Testing a 2-RDM bound against second-order perturbation theory: three C–H σ bonds of methyl hypochlorite with its C–H6 bond stretched to 1.80 Å

Methyl hypochlorite (CH₃ClO, SMILES COCl), with its C–H6 bond stretched from 1.09 to 1.80 Å. Bond lengths in Å: C–H4, C–H5 1.09. We keep 6 electrons in 6 localized RHF/6-31G* orbitals, and freeze the other 28. Filled in the mean field: 1 = σ(C–H5), 2 = σ(C–H4), 3 = σ(C–H6). Empty: 4 = σ*(C–H5), 5 = σ*(C–H4), 6 = σ*(C–H6).

H = Σ h_pq E_pq + ½ Σ (pq|rs)(E_pq E_rs − δ_qr E_ps), where E_pq = a_p†a_q + b_p†b_q, and a and b annihilate up and down electrons. Our bounds are for this finite model, defined by these rounded integrals, with h_pq = h_qp, (pq|rs) = (qp|rs) = (rs|pq) and all others zero. Repulsion integrals under 15 were replaced by their mean field. All energies are in millihartree.
h11 = −2935, h22 = −2942, h33 = −2300, h44 = −2017, h55 = −2001, h66 = −2120, h12 = −161, h13 = −79, h14 = −318, h15 = −59, h16 = −17, h23 = −84, h24 = −64, h25 = −313, h26 = −20, h34 = −17, h35 = −10, h36 = −435, h45 = 17, h46 = 30, h56 = 20
(11|11) = 709, (11|22) = 408, (11|33) = 344, (11|44) = 643, (11|55) = 410, (11|66) = 381, (22|22) = 712, (22|33) = 346, (22|44) = 412, (22|55) = 642, (22|66) = 381, (33|33) = 500, (33|44) = 338, (33|55) = 338, (33|66) = 492, (44|44) = 637, (44|55) = 410, (44|66) = 376, (55|55) = 633, (55|66) = 374, (66|66) = 522
(13|13) = 16, (14|14) = 156, (15|15) = 19, (16|16) = 21, (23|23) = 17, (24|24) = 20, (25|25) = 155, (26|26) = 22, (35|35) = 15, (36|36) = 161, (45|45) = 20, (46|46) = 19, (56|56) = 20
(11|12) = 18, (11|24) = 32, (11|25) = 92, (11|26) = −15, (11|34) = 27, (11|35) = −18, (11|36) = 117, (11|56) = −34, (22|12) = 17, (22|14) = 94, (22|15) = 30, (22|16) = −15, (22|34) = −18, (22|35) = 31, (22|36) = 118, (22|46) = −31, (33|13) = 23, (33|14) = 65, (33|16) = 24, (33|23) = 26, (33|25) = 64, (33|26) = 25, (33|45) = −17, (44|24) = 24, (44|25) = 95, (44|34) = 22, (44|36) = 117, (44|56) = −26, (55|14) = 96, (55|15) = 22, (55|35) = 26, (55|36) = 116, (55|46) = −23, (66|13) = 19, (66|14) = 84, (66|16) = 19, (66|23) = 21, (66|25) = 84, (66|26) = 20, (66|45) = −18
(13|16) = 17, (14|25) = 41, (14|36) = 43, (15|45) = 16, (16|46) = 16, (23|25) = 18, (23|26) = 18, (24|45) = 17, (25|36) = 43, (26|56) = 16, (34|46) = 15, (35|56) = 15

To see why a bound on the energy E of the lowest singlet is loose, we weaken the correlation. Let F = Σ ε_p n_p, where ε is the diagonal of the Fock matrix, and replace H by F + λ(H − F). Does the bound get the energy right to second order in λ, and which conditions make it do so? The variational 2-RDM (two-electron reduced density matrix) lower bound, or bootstrap, is a semidefinite program. Its unknowns are the one- and two-body moments (expectation values), and it minimizes ⟨H⟩ under conditions that the true state meets. The moments that it finds, the minimizer, need not be those of any state. They can be taken real, and averaged over spin rotations. We start with the sum rules ⟨N⟩ = 6, ⟨E_pq N⟩ = 6⟨E_pq⟩ and ⟨S²⟩ = 0, and with ⟨O†O⟩ ≥ 0 for every O that removes two electrons (the P condition), adds two (Q) or moves one (G). At each step we try further conditions, shortlist them by their results, and from that list keep the cheapest that gains at least nine tenths as much as the best, as λ → 0 when we aim at weak coupling and otherwise at λ = 1.

For orbital 1, say, α1 = a1†a1, β1 = b1†b1, α1′ = 1 − α1, n1 = E11, m1 = 2 − n1, S1 is its spin, and s1 and d1 project on single and double occupation. A configuration lists the number of electrons in each orbital. The upper bound comes from a trial state, here the lowest singlet eigenvector, at −10180.276. Its main configurations, with their weights rounded down, are 222000 93.1%, 220002 4.8%, 022200 0.69%, 202020 0.69%, 121101 0.12%, 211011 0.12%. Numbers are computed in floating point unless they are called proved. Proved bounds are rounded outwards. Unproved energies and gains can be off by 1 in their last digit, as we round them so that they add up. Working uses the printed numbers, an expectation value given without working uses the unrounded moments, and a 0 may be a small number rounded.

The ε_p = h_pp + Σ_i [2(pp|ii) − (pi|pi)], summed over filled i, are −738, −739, −453, 593, 590 and 184. The mean-field determinant has ⟨H⟩ = −10107.
Second-order perturbation theory lowers the energy by λ² times the sum over excitations of a squared matrix element divided by the rise in F. That is 161²/1274 ≈ 20.35 for 33→66, 156²/2662 ≈ 9.14 for 11→44, 155²/2658 ≈ 9.04 for 22→55, 4·43²/1966 ≈ 3.76 for 23→56, 4·43²/1968 ≈ 3.76 for 13→46, 4·41²/2660 ≈ 2.53 for 12→45, 22²/1846 ≈ 0.26 for 22→66, 21²/1844 ≈ 0.24 for 11→66 and 0.41 for the rest, which add up to 49.49.

At λ = 1, ½ and ¼, the lowest singlet's energy less the determinant's, divided by λ², is −73.276, −58.440 and −53.482. The gaps that P, Q and G leave, divided by λ², are 3.603, 1.655 and 1.130. Their limit as λ → 0 comes from another semidefinite program, for the first- and second-order changes in the moments, and is 0.794. It isn't zero, so P, Q and G get even the second-order energy wrong.

Step 1. We aim at weak coupling, and look at λ = ¼, with the lowest eigenvector there as the trial state. We show a few of the moments, rounded, in units of 10⁻⁶. We mostly pick ones that differ a lot from the trial state's, or that a test below depends on.
moment | meaning | trial state | minimizer
d6 | σ*(C–H6) doubly occupied | 1277 | 1313
n6 | electrons in σ*(C–H6) | 2790 | 2804
m2n5 | holes in σ(C–H4) times electrons in σ*(C–H4) | 1175 | 1312
n4n6 | electrons in σ*(C–H5) times electrons in σ*(C–H6) | 120 | 628
S3·S4 | spin correlation of σ(C–H6) and σ*(C–H5) | 0 | −104
E62² | a pair from σ(C–H4) to σ*(C–H6) | −5897 | −10351
E65² | a pair from σ*(C–H4) to σ*(C–H6) | 226 | 536
Against the trial state, the minimizer changes the terms of H that move no electrons by +0.080. Among the others, it saves most on moving a pair from σ(C–H4) to σ*(C–H6) (−0.024), then a pair from σ(C–H6) to σ*(C–H4) (−0.023), then a pair from σ(C–H4) to σ*(C–H5) (−0.021).
With K = n4 + n5 + n6 electrons excited, ⟨K(K − 1)⟩/⟨K⟩ would be 1 for double excitations alone. It is 1.00 in the trial state and 1.54 in the minimizer, whose excitations come in larger bunches.

To leading order, a double excitation's probability is the square of its amplitude, the moment that moves two electrons from given filled to given empty spin orbitals. So the sum of those squares, divided by half the number of excited electrons, should be at most 1 to that order. It is 0.999 in the trial state and 1.029 in the minimizer, which gets more amplitude than it pays for in excited electrons.

To find the numbered tests, we scan thousands of simple inequalities at the minimizer, and pick a few that it breaks, favouring short ones with a large estimated gain.

(1) The spin of σ(C–H6) can couple to σ*(C–H6) only while that holds one electron, and S3·S6 is −¾ in a singlet and ¼ in a triplet. So S3·S6 ≥ −¾ s6.
⟨¾ s6 + S3·S6⟩ = ¾(178) + (−152) = −18.5, which is impossible. The trial state gives 0.2.

Erdahl's T1 condition is ⟨O†O + OO†⟩ ≥ 0 for any sum O of products of three annihilators. The three-body terms cancel.
(2) This tests the amplitude for moving a pair from σ*(C–H4) to σ*(C–H6) with the T1 operators u = a2a5b5, v = a2a4b4 and w = a2a6b6, writing (u,v) for ⟨u†v + vu†⟩.
(u,u) = ⟨α2α5β5 + α2′α5′β5′⟩ = ⟨α2′ − α2′α5 − α2′β5 + α5β5⟩ = 364 − 363 − 293 + 289 = −3, which is already impossible
(v,v) = ⟨α2α4β4 + α2′α4′β4′⟩ = ⟨α2′ − α2′α4 − α2′β4 + α4β4⟩ = 364 − 82 − 89 + 274 = 467
(w,w) = ⟨α2α6β6 + α2′α6′β6′⟩ = ⟨α2′ − α2′α6 − α2′β6 + α6β6⟩ = 364 − 123 − 102 + 1313 = 1452
(u,v) = ⟨a5†b5†b4a4⟩ = 119
(u,w) = ⟨a6†b6†b5a5⟩ = 268
(v,w) = ⟨a6†b6†b4a4⟩ = 78
For O = 7u − v − w, (O,O) = 49(−3) + 467 + 1452 − 14(119) − 14(268) + 2(78) = −3490, which is impossible. The trial state gives 731. Mixing in 3490/4221 ≈ 83% of the trial state would repair it, so alone it can close at most that much of the gap.

T2 is like T1, but for products of a creator followed by two annihilators. T2′ extends T2 by letting each of its two squares add its own single annihilators, on any of the same orbitals, to O. Braces limit O to some orbitals. Three sets in braces give the orbitals for each of O's three factors. Doublet or quartet limits O to that spin. We can ask that a few orbitals have a positive reduced density matrix, with only the electron numbers and spins that the other orbitals can complete. Its higher moments are new unknowns, shared with any other condition on those orbitals.
A condition's cost is its number of Lagrange multipliers: one for an equation or inequality, and r(r + 1)/2 for each spin block with r rows, which makes 2034 for P, Q and G.
Several candidates are chosen in advance, with each factor on all the filled or all the empty orbitals. They include two blocks of T2′ that we already expect, together, to get the second order right. To search for good orbitals for another condition, we estimate the gains of many choices at the λ that we look at, solve with up to three of the most promising, and list the best at that λ. Other candidates may just take the orbitals of a numbered test. In all we solve with 17 conditions, and list 13.
condition | cost | gap/λ² at 1 | at ½ | at ¼ | as λ → 0
(1) alone | 1 | 3.603 | 1.607 | 1.067 | 0.717
(2) alone | 1 | 3.400 | 1.251 | 0.715 | 0.433
quartet T1 | 210 | 2.863 | 1.431 | 1.038 | 0.792
T2′ on {3,6}†{5,6}{3,5,6} | 274 | 3.517 | 1.404 | 0.844 | 0.507
density matrices of {2,3,5}, {2,3,6}, {2,5,6} and {3,5,6} | 420 | 3.041 | 1.107 | 0.615 | 0.332
T1 on {1,2,3}{4,5,6}{4,5,6} | 423 | 2.720 | 0.846 | 0.437 | 0.240
T2 on {1,2,3}†{4,5,6}{4,5,6} | 423 | 3.603 | 1.655 | 1.130 | 0.794
T2 on {3,5,6} | 423 | 3.493 | 1.480 | 0.970 | 0.667
T2′ on {1,2,3}†{4,5,6}{4,5,6} | 825 | 3.261 | 1.022 | 0.445 | 0.110
T2′ on {4,5,6}†{1,2,3}{1,2,3} | 825 | 3.368 | 1.166 | 0.565 | 0.174
density matrix of {2,3,4,5} | 860 | 2.420 | 0.811 | 0.457 | 0.269
T2′ on {1,2,3}†{4,5,6}{4,5,6} plus T2′ on {4,5,6}†{1,2,3}{1,2,3} | 1650 | 3.196 | 0.980 | 0.390 | 0.000
T2 on {1,2,3}†{1,2,3}{4,5,6} | 1863 | 2.530 | 0.856 | 0.472 | 0.270
The cheapest that gets the second order right, to these digits, is T2′ on {1,2,3}†{4,5,6}{4,5,6} plus T2′ on {4,5,6}†{1,2,3}{1,2,3}. We keep T2′ on {1,2,3}†{4,5,6}{4,5,6} plus T2′ on {4,5,6}†{1,2,3}{1,2,3}.

Step 2. We aim at full strength, and look at λ = 1. The unit is now 10⁻⁵.
moment | meaning | trial state | minimizer
d4 | σ*(C–H5) doubly occupied | 771 | 913
m1m3 | holes in σ(C–H5) times holes in σ(C–H6) | 347 | 2024
m2m3 | holes in σ(C–H4) times holes in σ(C–H6) | 346 | 1675
m3n4 | holes in σ(C–H6) times electrons in σ*(C–H5) | 349 | 2092
E41² | a pair from σ(C–H5) to σ*(C–H5) | −17232 | −18318
Against the trial state, the minimizer changes the terms of H that move no electrons by +5.81. Among the others, it saves most on moving a pair from σ(C–H5) to σ*(C–H5) (−1.69), then a pair from σ(C–H4) to σ*(C–H4) (−1.60), then two electrons from σ(C–H5) and σ(C–H6) to σ*(C–H5) and σ*(C–H6) (−0.63).
⟨K(K − 1)⟩/⟨K⟩ is 1.61, against 1.06 in the trial state.

(3) The spin of σ*(C–H5) can't pair fully with σ(C–H5) and σ(C–H6) at once. They have spin j ≤ 1, and its product with a spin ½ is at least −(j + 1)/2. So S4·(S1 + S3) ≥ −s4.
⟨s4 + S1·S4 + S3·S4⟩ = 236 + (−152) + (−145) = −61, which is impossible. The trial state gives 60. So alone it can close at most 61/121 ≈ 50% of the gap.

(4) This tests the amplitude for moving an electron from σ(C–H5) to σ*(C–H6) with the T2 operators u = b2†a3a6, v = b2†a1a4 and w = b2†a1a3.
(u,u) = ⟨β2′α3α6 + β2α3′α6′⟩ = ⟨α3′ − β2′α3′ + β2′α6 − α3′α6⟩ = 5212 − 406 + 403 − 5182 = 27
(v,v) = ⟨α1β2′α4 + α1′β2α4′⟩ = ⟨α1′ − α1′β2′ − α1′α4 + β2′α4⟩ = 1064 − 321 − 1014 + 344 = 73
(w,w) = ⟨α1β2′α3 + α1′β2α3′⟩ = ⟨β2′ − α1′β2′ + α1′α3′ − β2′α3′⟩ = 1063 − 321 + 540 − 406 = 876
(u,v) = ⟨a3†a6†a4a1⟩ = 1
(u,w) = ⟨−a6†a1β2′ + a6†a1α3′⟩ = −(−266) + 59 = 325
(v,w) = ⟨−a4†a3α1′ + a4†a3β2′⟩ = −31 + (−258) = −289
For O = 4u − 3v − 2w, (O,O) = 16(27) + 9(73) + 4(876) − 24(1) − 16(325) + 12(−289) = −4099, which is impossible. The trial state gives 3689. So alone it can close at most 4099/7788 ≈ 53% of the gap.

We solve with 8 conditions, and list 6.
condition | cost | gap/λ² at 1 | at ½ | at ¼ | as λ → 0
(3) alone | 1 | 3.180 | 0.979 | 0.390 | 0.000
(4) alone | 1 | 3.094 | 0.948 | 0.380 | 0.000
T1 on {1,2,3}{4,5,6}{4,5,6} | 423 | 2.575 | 0.733 | 0.287 | 0.000
density matrix of {1,2,4,5} | 860 | 1.892 | 0.474 | 0.160 | 0.000
all of T1 | 2695 | 0.700 | 0.191 | 0.070 | 0.000
T2′ on {1,2,3,6}†{1,4,6}{1,3,4,6} | 2785 | 2.265 | 0.679 | 0.274 | 0.000
We keep all of T1.

Step 3. We aim at full strength, and look at λ = 1. The unit is now 10⁻⁴.
moment | meaning | trial state | minimizer
m1m2 | holes in σ(C–H5) times holes in σ(C–H4) | 16 | 28
m2n4 | holes in σ(C–H4) times electrons in σ*(C–H5) | 19 | 28
n4n5 | electrons in σ*(C–H5) times electrons in σ*(C–H4) | 14 | 23
E41² | a pair from σ(C–H5) to σ*(C–H5) | −1723 | −1747
E52E63 | electrons from σ(C–H4) to σ*(C–H4) and from σ(C–H6) to σ*(C–H6) | −713 | −772
Against the trial state, the minimizer changes the terms of H that move no electrons by +1.43. Among the others, it saves most on moving two electrons from σ(C–H4) and σ(C–H6) to σ*(C–H4) and σ*(C–H6) (−0.51), then a pair from σ(C–H5) to σ*(C–H5) (−0.38), then a pair from σ(C–H4) to σ*(C–H4) (−0.34).

We solve with 5 conditions, and list 4.
condition | cost | gap/λ² at 1 | at ½ | at ¼ | as λ → 0
T1 on {1,2,3}{4,5,6}{4,5,6} | 423 | 0.700 | 0.191 | 0.070 | 0.000
T2 on {4,5,6}†{1,2,3}{4,5,6} | 1863 | 0.680 | 0.190 | 0.069 | 0.000
quartet T2 | 4095 | 0.612 | 0.114 | 0.034 | 0.000
T2′ on {1,4,6}†{1,4,5}{2,3,4,5,6} | 4761 | 0.698 | 0.177 | 0.061 | 0.000
We keep quartet T2.

In one more step we find no promising test that differs much from the earlier ones. We solve with 6 conditions, but the one that we would keep narrows the gap at λ = 1 by under 1%. We stop without it.

At λ = 1 the gap is now 0.612, and the error in the second-order energy has gone from 0.794 to 0.000. Leaving out each addition in turn would lose 0.080, 0.148 and 0.088 at λ = 1. For comparison, P, Q and G would leave 0.787 with all of T1 at a cost of 2695, or 0.072 with all of T2′ at a cost of 30201.

For the conditions that we kept, the Lagrange multipliers write H as a constant plus terms with nonnegative expectation values (a sum-of-squares certificate, too long to print). Rounding them and the trial state, checking in exact arithmetic and rounding the result outwards proves −10180.888 ≤ E ≤ −10180.275.
Evaluating the certificate in the trial state shows where the remaining gap is, rounded so as to add up: 0.015 in P, 0.030 in Q, 0.264 in G, 0.031 in T2′ on {1,2,3}†{4,5,6}{4,5,6} plus T2′ on {4,5,6}†{1,2,3}{1,2,3}, 0.122 in all of T1 and 0.150 in quartet T2.